From DQ towards DQG, one inequality at a time: BeSiH, (3e, 5o)

The model geometry is Cs, with these bond lengths in Å: Be–Si 2.06; Si–H 1.64. Angle: H–Si–Be 54°. H is the Coulomb Hamiltonian of 3 electrons in the 5 natural orbitals of a ²A″ CASSCF/cc-pVDZ solution, with 8 inner orbitals (7 a′, 1 a″) kept full. This finite model is defined by its integrals in double precision, and its lower bounds say nothing about the continuum.

Orbitals (Cs labels; main atomic weights):
1 (a′): σ(Be–Si); Be 2s 48%, Si 3p 42%
2 (a″): π(Be–Si); Si 3p 85%, Be 2p 14%
3 (a′): mixed; Si 3p 43%, Be 2s 31%
4 (a″): π*(Be–Si); Be 2p 82%, Si 3p 13%
5 (a′): in-plane π*(Be–Si); Be 2p 54%, Si 3p 17%, non-valence 25%

The determinant Φ with occupations |21000⟩ and unpaired spins up lies at −304.0053 hartree. E is H's lowest doublet eigenvalue, in millihartree (mEh) from there, and −E will be called the correlation energy. Starting from the DQ lower bound, how much does each short violated inequality of type G buy?

Energy bounds are rounded outwards (lower ones down, upper ones up). The gaps and percentages that follow come from the printed numbers.

⟨H⟩ is linear in the one- and two-electron density matrices (the moments), so its minimum under conditions that every state obeys is a lower bound, here certified in interval arithmetic. The minimizing moments are called the optimum. With annihilators a, occupations n = a†a and their total N, ⟨B†B⟩ ≥ 0 for any linear combination B of monomials aa (D), a†a† (Q) or a†a (G). With S_z = S = 1/2, the sum rules are ⟨X(N↑ − 2)⟩ = ⟨X(N↓ − 1)⟩ = ⟨XS₊⟩ = 0 for X = 1 or a†a.

Full CI (20 ²A″ functions) gives a state Ψ with the leading weights |21000⟩ 0.881, |01200⟩ 0.077, |10110⟩ 0.014, |11100⟩ 0.012, |01020⟩ 0.0062, |01002⟩ 0.0041 and occupations 1.791, 0.984, 0.181, 0.032, 0.012. Ψ proves E ≤ −43.895 and is numerically exact, so a lower bound's gap to that is its own slack. DQ gives E ≥ −77.1, a gap of 76% of the correlation energy, and DQG gives E ≥ −44.561 (1.5%, in 0.08 s). Each step below finds a few monomials that expose a violation in the last optimum, imposes the condition on all their combinations (a small block of its matrix), and minimizes again. Progress is given as a share of the way from DQ to DQG. Moments are uncertified, and those of the DQ optimum include the occupations 1.733, 0.878, 0.246, 0.115, 0.028.

Step 1. The optimum violates G on orbital 1 [σ(Be–Si)]. For B = a†₁↑a₁↓, B†B = (1−n₁↑)n₁↓ = n₁↓ − n₁↑n₁↓ has the mean 0.006 in Ψ, but −0.048 in that optimum. Then E ≥ −75.4, up by 1.7, and 5.2% of the way.

Step 2. The optimum violates G on orbitals 1 [σ(Be–Si)], 2 [π(Be–Si)], 3 [mixed] and 4 [π*(Be–Si)]. Take B₁ = a†₃↑a₁↑, B₂ = a†₂↑a₄↑ and B₃ = a†₁↓a₃↓.
rounded mean of | Ψ | after step 1
B₁†B₁ = n₁↑(1−n₃↑) = n₁↑ − n₁↑n₃↑ | 0.894 | 0.870
B₂†B₂ = (1−n₂↑)n₄↑ = n₄↑ − n₂↑n₄↑ | 0.016 | 0.114
B₃†B₃ = (1−n₁↓)n₃↓ = n₃↓ − n₁↓n₃↓ | 0.089 | 0.113
B₁†B₂ = a†₁↑a₃↑a†₂↑a₄↑ = a†₁↑a†₂↑a₄↑a₃↑ | 0.044 | 0.278
B₁†B₃ = a†₁↑a₃↑a†₁↓a₃↓ = a†₁↑a†₁↓a₃↓a₃↑ | −0.260 | −0.310
B₂†B₃ = a†₄↑a₂↑a†₁↓a₃↓ = −a†₁↓a†₄↑a₃↓a₂↑ | −0.014 | 0.004
For B = B₁ − 2B₂ + 2B₃, the last column gives ⟨B†B⟩ = 0.870 + 4×0.114 + 4×0.113 − 4×0.278 − 4×0.310 − 8×0.004 = −0.606, against 0.210 in Ψ. Then E ≥ −70.3, up by 5.1, and 21% of the way.

Step 3. The optimum violates G on orbitals 1 [σ(Be–Si)], 2 [π(Be–Si)], 3 [mixed] and 4 [π*(Be–Si)]. Take B₁ = a†₃↓a₁↓, B₂ = a†₂↑a₄↑ and B₃ = a†₁↑a₃↑.
rounded mean of | Ψ | after step 2
B₁†B₁ = n₁↓(1−n₃↓) = n₁↓ − n₁↓n₃↓ | 0.887 | 0.859
B₂†B₂ = (1−n₂↑)n₄↑ = n₄↑ − n₂↑n₄↑ | 0.016 | 0.116
B₃†B₃ = (1−n₁↑)n₃↑ = n₃↑ − n₁↑n₃↑ | 0.082 | 0.093
B₁†B₂ = a†₁↓a₃↓a†₂↑a₄↑ = a†₁↓a†₂↑a₄↑a₃↓ | 0.091 | 0.260
B₁†B₃ = a†₁↓a₃↓a†₁↑a₃↑ = a†₁↑a†₁↓a₃↓a₃↑ | −0.260 | −0.265
B₂†B₃ = a†₄↑a₂↑a†₁↑a₃↑ = −a†₁↑a†₄↑a₃↑a₂↑ | −0.026 | 0.049
For B = B₁ − 2B₂ + 2B₃, the last column gives ⟨B†B⟩ = 0.859 + 4×0.116 + 4×0.093 − 4×0.260 − 4×0.265 − 8×0.049 = −0.797, against 0.083 in Ψ. Then E ≥ −67.8, up by 2.5, and 29% of the way.

Step 4. The optimum violates G on orbitals 1 [σ(Be–Si)], 2 [π(Be–Si)], 3 [mixed] and 4 [π*(Be–Si)]. Take B₁ = a†₄↑a₁↓ and B₂ = a†₂↑a₃↓.
rounded mean of | Ψ | after step 3
B₁†B₁ = n₁↓(1−n₄↑) = n₁↓ − n₁↓n₄↑ | 0.883 | 0.846
B₂†B₂ = (1−n₂↑)n₃↓ = n₃↓ − n₂↑n₃↓ | 0.010 | 0.046
B₁†B₂ = a†₁↓a₄↑a†₂↑a₃↓ = −a†₁↓a†₂↑a₄↑a₃↓ | −0.091 | −0.238
In the last column the cross term's size exceeds the Cauchy–Schwarz limit √(0.846×0.046) = 0.197. For B = B₁ + 3B₂, ⟨B†B⟩ = 0.846 + 9×0.046 − 6×0.238 = −0.168, against 0.427 in Ψ. Then E ≥ −67.5, up by 0.3, and 30% of the way.

Step 5. The optimum violates G on orbitals 1 [σ(Be–Si)], 2 [π(Be–Si)], 3 [mixed] and 4 [π*(Be–Si)]. Take B₁ = a†₃↑a₁↑, B₂ = a†₄↑a₂↑ and B₃ = a†₁↓a₃↓.
rounded mean of | Ψ | after step 4
B₁†B₁ = n₁↑(1−n₃↑) = n₁↑ − n₁↑n₃↑ | 0.894 | 0.868
B₂†B₂ = n₂↑(1−n₄↑) = n₂↑ − n₂↑n₄↑ | 0.966 | 0.863
B₃†B₃ = (1−n₁↓)n₃↓ = n₃↓ − n₁↓n₃↓ | 0.089 | 0.085
B₁†B₂ = a†₁↑a₃↑a†₄↑a₂↑ = −a†₁↑a†₄↑a₃↑a₂↑ | −0.026 | −0.019
B₁†B₃ = a†₁↑a₃↑a†₁↓a₃↓ = a†₁↑a†₁↓a₃↓a₃↑ | −0.260 | −0.227
B₂†B₃ = a†₂↑a₄↑a†₁↓a₃↓ = a†₁↓a†₂↑a₄↑a₃↓ | 0.091 | 0.228
For B = B₁ − B₂ + 3B₃, the last column gives ⟨B†B⟩ = 0.868 + 0.863 + 9×0.085 + 2×0.019 − 6×0.227 − 6×0.228 = −0.196, against 0.607 in Ψ. Then E ≥ −66.6, up by 0.9, and 32% of the way.

Step 6. The optimum violates G on orbitals 1 [σ(Be–Si)], 2 [π(Be–Si)] and 4 [π*(Be–Si)]. Take B₁ = a†₄↑a₁↓, B₂ = a†₂↑a₁↓ and B₃ = a†₁↑a₄↓.
rounded mean of | Ψ | after step 5
B₁†B₁ = n₁↓(1−n₄↑) = n₁↓ − n₁↓n₄↑ | 0.883 | 0.829
B₂†B₂ = n₁↓(1−n₂↑) = n₁↓ − n₁↓n₂↑ | 0.004 | 0.035
B₃†B₃ = (1−n₁↑)n₄↓ = n₄↓ − n₁↑n₄↓ | 0.006 | 0.006
B₁†B₂ = −n₁↓a†₂↑a₄↑ | −0.013 | −0.109
B₁†B₃ = a†₁↓a₄↑a†₁↑a₄↓ = −a†₁↑a†₁↓a₄↓a₄↑ | 0.074 | 0.099
B₂†B₃ = a†₁↓a₂↑a†₁↑a₄↓ = −a†₁↑a†₁↓a₄↓a₂↑ | −0.001 | 0.016
For B = B₁ + 3B₂ − 4B₃, the last column gives ⟨B†B⟩ = 0.829 + 9×0.035 + 16×0.006 − 6×0.109 − 8×0.099 − 24×0.016 = −0.590, against 0.369 in Ψ. Then E ≥ −66.1, up by 0.5, and 34% of the way.

Step 7. The optimum violates G on orbitals 1 [σ(Be–Si)], 2 [π(Be–Si)], 3 [mixed] and 4 [π*(Be–Si)]. Take B₁ = a†₄↑a₁↓, B₂ = a†₂↑a₃↓ and B₃ = a†₁↑a₂↓.
rounded mean of | Ψ | after step 6
B₁†B₁ = n₁↓(1−n₄↑) = n₁↓ − n₁↓n₄↑ | 0.883 | 0.830
B₂†B₂ = (1−n₂↑)n₃↓ = n₃↓ − n₂↑n₃↓ | 0.010 | 0.047
B₃†B₃ = (1−n₁↑)n₂↓ = n₂↓ − n₁↑n₂↓ | 0.002 | 0.007
B₁†B₂ = a†₁↓a₄↑a†₂↑a₃↓ = −a†₁↓a†₂↑a₄↑a₃↓ | −0.091 | −0.197
B₁†B₃ = a†₁↓a₄↑a†₁↑a₂↓ = a†₁↑a†₁↓a₄↑a₂↓ | 0.037 | 0.073
B₂†B₃ = a†₃↓a₂↑a†₁↑a₂↓ = −a†₁↑a†₃↓a₂↓a₂↑ | −0.004 | 0.008
For B = B₁ + 3B₂ − 3B₃, the last column gives ⟨B†B⟩ = 0.830 + 9×0.047 + 9×0.007 − 6×0.197 − 6×0.073 − 18×0.008 = −0.448, against 0.295 in Ψ. Then E ≥ −65.7, up by 0.4, and 35% of the way.

Step 8. The optimum violates G on orbitals 1 [σ(Be–Si)], 2 [π(Be–Si)] and 3 [mixed]. Take B₁ = a†₃↑a₂↓ and B₂ = a†₁↑a₂↓.
rounded mean of | Ψ | after step 7
B₁†B₁ = n₂↓(1−n₃↑) = n₂↓ − n₂↓n₃↑ | 0.002 | 0.010
B₂†B₂ = (1−n₁↑)n₂↓ = n₂↓ − n₁↑n₂↓ | 0.002 | 0.010
B₁†B₂ = −n₂↓a†₁↑a₃↑ | 0.000 | 0.020
In the last column the cross term's size exceeds the Cauchy–Schwarz limit √(0.010×0.010) = 0.010. For B = B₁ − B₂, ⟨B†B⟩ = 0.010 + 0.010 − 2×0.020 = −0.020, against 0.004 in Ψ. Then E ≥ −65.6, up by 0.1, and 35% of the way.

Step 9. The optimum violates G on orbitals 1 [σ(Be–Si)] and 2 [π(Be–Si)]. Take B₁ = a†₂↑a₁↓ and B₂ = a†₁↑a₂↓.
rounded mean of | Ψ | after step 8
B₁†B₁ = n₁↓(1−n₂↑) = n₁↓ − n₁↓n₂↑ | 0.004 | 0.048
B₂†B₂ = (1−n₁↑)n₂↓ = n₂↓ − n₁↑n₂↓ | 0.002 | 0.010
B₁†B₂ = a†₁↓a₂↑a†₁↑a₂↓ = −a†₁↑a†₁↓a₂↓a₂↑ | 0.000 | 0.033
In the last column the cross term's size exceeds the Cauchy–Schwarz limit √(0.048×0.010) = 0.022. For B = B₁ − 2B₂, ⟨B†B⟩ = 0.048 + 4×0.010 − 4×0.033 = −0.044, against 0.012 in Ψ. Then E ≥ −65.6, with no visible gain.

Step 10. The optimum violates G on orbitals 1 [σ(Be–Si)], 2 [π(Be–Si)], 3 [mixed] and 4 [π*(Be–Si)]. Take B₁ = a†₄↑a₂↑, B₂ = a†₃↓a₁↓ and B₃ = a†₁↑a₃↑.
rounded mean of | Ψ | after step 9
B₁†B₁ = n₂↑(1−n₄↑) = n₂↑ − n₂↑n₄↑ | 0.966 | 0.859
B₂†B₂ = n₁↓(1−n₃↓) = n₁↓ − n₁↓n₃↓ | 0.887 | 0.849
B₃†B₃ = (1−n₁↑)n₃↑ = n₃↑ − n₁↑n₃↑ | 0.082 | 0.082
B₁†B₂ = a†₂↑a₄↑a†₃↓a₁↓ = −a†₂↑a†₃↓a₄↑a₁↓ | −0.014 | −0.010
B₁†B₃ = a†₂↑a₄↑a†₁↑a₃↑ = a†₁↑a†₂↑a₄↑a₃↑ | 0.044 | 0.200
B₂†B₃ = a†₁↓a₃↓a†₁↑a₃↑ = a†₁↑a†₁↓a₃↓a₃↑ | −0.260 | −0.216
For B = B₁ − B₂ − 4B₃, the last column gives ⟨B†B⟩ = 0.859 + 0.849 + 16×0.082 + 2×0.010 − 8×0.200 − 8×0.216 = −0.288, against 0.761 in Ψ. Then E ≥ −65.2, up by 0.4, and 37% of the way.

Some later steps, taken in the same way:
step | type | the block's lowest eigenvalue | E ≥ | of the way | gap over −E
15 | G | −0.0047 | −64.0 | 40% | 46%
20 | G | −0.0069 | −62.9 | 44% | 43%
30 | G | −0.0014 | −62.2 | 46% | 42%
40 | G | −0.00064 | −62.0 | 46% | 41%

At step 10, withdrawing the block of step 1, 2, 3, 4, 5, 6, 7, 8, 9 or 10 would cost 0.4, 1.9, 0.9, under 0.1, 0.8, 0.6, 0.3, under 0.1, 0.1 or 0.4 mEh. After step 40, the whole matrix still has an eigenvalue of −0.13 in G.